Building the Kantorovich potential of three electrons on 12 sites of a honeycomb lattice

A finite lattice model has three electrons, at most one per site. Along two unit vectors at 60°, the sites are A (5,0), B (3,1), C (4,1), D (4,2), E (0,3), F (2,3), G (3,3), H (0,4), J (1,4), K (3,4), L (1,5), M (2,5):

         A
      B C
         D
  E   F G
   H J   K
      L M

The Coulomb pair energy 120/r is rounded to w = 120, 69, 60, 45, 40, 35, 33, 30, 28, 26 at squared distances r² = 1, 3, 4, 7, 9, 12, 13, 16, 19, 21. The mean occupations are ρ = A 0.2, B 0.1, C 0.1, D 0.3, E 0.4, F 0.4, G 0.4, H 0.3, J 0.3, K 0.3, L 0.1, M 0.1. A plan is a mixture of configurations (lists of occupied sites) with these means, and V is the least mean repulsion of any plan. No quantum state with these occupations has less.

The pair energies are
   B   C   D  E  F   G   H   J   K   L   M
A 69 120  69 28 40  45  26  30  35  26  28
B    120  69 45 69  60  40  45  40  35  33
C        120 35 60  69  33  40  45  33  35
D            33 69 120  35  45  69  40  45
E               60  40 120  69  33  45  35
F                  120  69 120  69  69  60
G                       45  69 120  60  69
H                          120  40  69  45
J                               60 120  69
K                                   69 120
L                                      120

Given any potential u on the sites, call a configuration's repulsion minus its sum of u its net energy. If c is the lowest of the 220 net energies, averaging gives V ≥ c + Σ u_i ρ_i. Start from the potential of ρ less the one unit of charge nearest the site (its own first), rounded: u = A 64, B 93, C 87, D 101, E 81, F 132, G 133, H 92, J 120, K 100, L 101, M 91. The lowest are AGH, AGJ, BGH, with c = 116 − 64 − 133 − 92 = −173, so V ≥ −173 + 312.3 = 139.3.

If every lowest configuration has at most k electrons in a set S, but ρ(S) > k, raising u on S by δ gains δ(ρ(S) − k), until a fuller configuration ties. Each step scans many sets for an S with a large gain. It lists the configurations that are lowest, then one that ties with them soonest and its present net energy.
1. S = DFGK has ρ = 1.4 but gets 1 from AGH, AGJ, BGH. DFL has 2 there, at 178 − 101 − 132 − 101 = −156, so δ = 17. Now u = (64, 93, 87, 118, 81, 149, 150, 92, 120, 117, 101, 91), c = −190, V ≥ 146.1.
2. S = CEHJKM has ρ = 1.5 but gets at most 1 from AGH, AGJ, BGH, DFL. BJK has 2 there, at 145 − 93 − 120 − 117 = −185, so δ = 5. Now u = (64, 93, 92, 118, 86, 149, 150, 97, 125, 122, 101, 96), c = −195, V ≥ 148.6.
3. S = CDEFGHJLM has ρ = 2.4 but gets at most 2 from AGH, AGJ, BGH, BJK, EFK. CGH has 3 there, at 147 − 92 − 150 − 97 = −192, so δ = 3. Now u = (64, 93, 95, 121, 89, 152, 153, 100, 128, 122, 104, 99), c = −201, V ≥ 149.8.
4. S = DM has ρ = 0.4 but gets none from AGH, AGJ, BGH, CGH, EFK, EGL. DEF has 1 there, at 162 − 121 − 89 − 152 = −200, so δ = 1. Now u = (64, 93, 95, 122, 89, 152, 153, 100, 128, 122, 104, 100), c = −201, V ≥ 150.2.
5. S = EHJM has ρ = 1.1 but gets 1 from AGH, AGJ, BGH, CGH, DEF, DFH, EFK, EGL. DEM has 2 there, at 113 − 122 − 89 − 100 = −198, so δ = 3. Now u = (64, 93, 95, 122, 92, 152, 153, 103, 131, 122, 104, 103), c = −204, V ≥ 150.5.
6. S = BDJKL has ρ = 1.1 but gets at most 1 from AGH, AGJ, BGH, CGH, DEF, DEM, DFH, EFK, EGL, EGM. BGJ has 2 there, at 174 − 93 − 153 − 131 = −203, so δ = 1. Now u = (64, 94, 95, 123, 92, 152, 153, 103, 132, 123, 105, 103), c = −205, V ≥ 150.6.

The lowest configurations can now be mixed into ρ, and such a plan attains the bound:
probability | configuration | repulsion | sum of u
0.2 | AGJ | 45 + 30 + 69 = 144 | 349
0.2 | DFH | 69 + 35 + 69 = 173 | 378
0.2 | EFK | 60 + 33 + 69 = 162 | 367
0.1 | BGH | 60 + 40 + 45 = 145 | 350
0.1 | CJK | 40 + 45 + 60 = 145 | 350
0.1 | DEM | 33 + 45 + 35 = 113 | 318
0.1 | EGL | 40 + 45 + 60 = 145 | 350
Hence V = 0.2·144 + 0.2·173 + 0.2·162 + 0.1·145 + 0.1·145 + 0.1·113 + 0.1·145 = 150.6, which is 114.7 below the mean field, Σ_{i<j} w_ij ρ_i ρ_j = 265.3. Relative to that 114.7, the gap was 9.9% initially, 3.9% after step 1, 0.70% after step 3 and 0.087% after step 5.

Other starting points would have given:
trial potential | u, rounded | lowest | V ≥ | gap
zero | 0, 0, 0, 0, 0, 0, 0, 0, 0, 0, 0, 0 | AEM | 91 | 52%
the Hartree potential Σ_{j≠i} w_ij ρ_j | 118, 160, 180, 175, 138, 204, 205, 176, 204, 174, 183, 174 | CHM | 113.8 | 32%
the Fermi–Amaldi potential, 2/3 of Σ_{j≠i} w_ij ρ_j | 78, 107, 120, 116, 92, 136, 137, 117, 136, 116, 122, 116 | CHM | 113.6 | 32%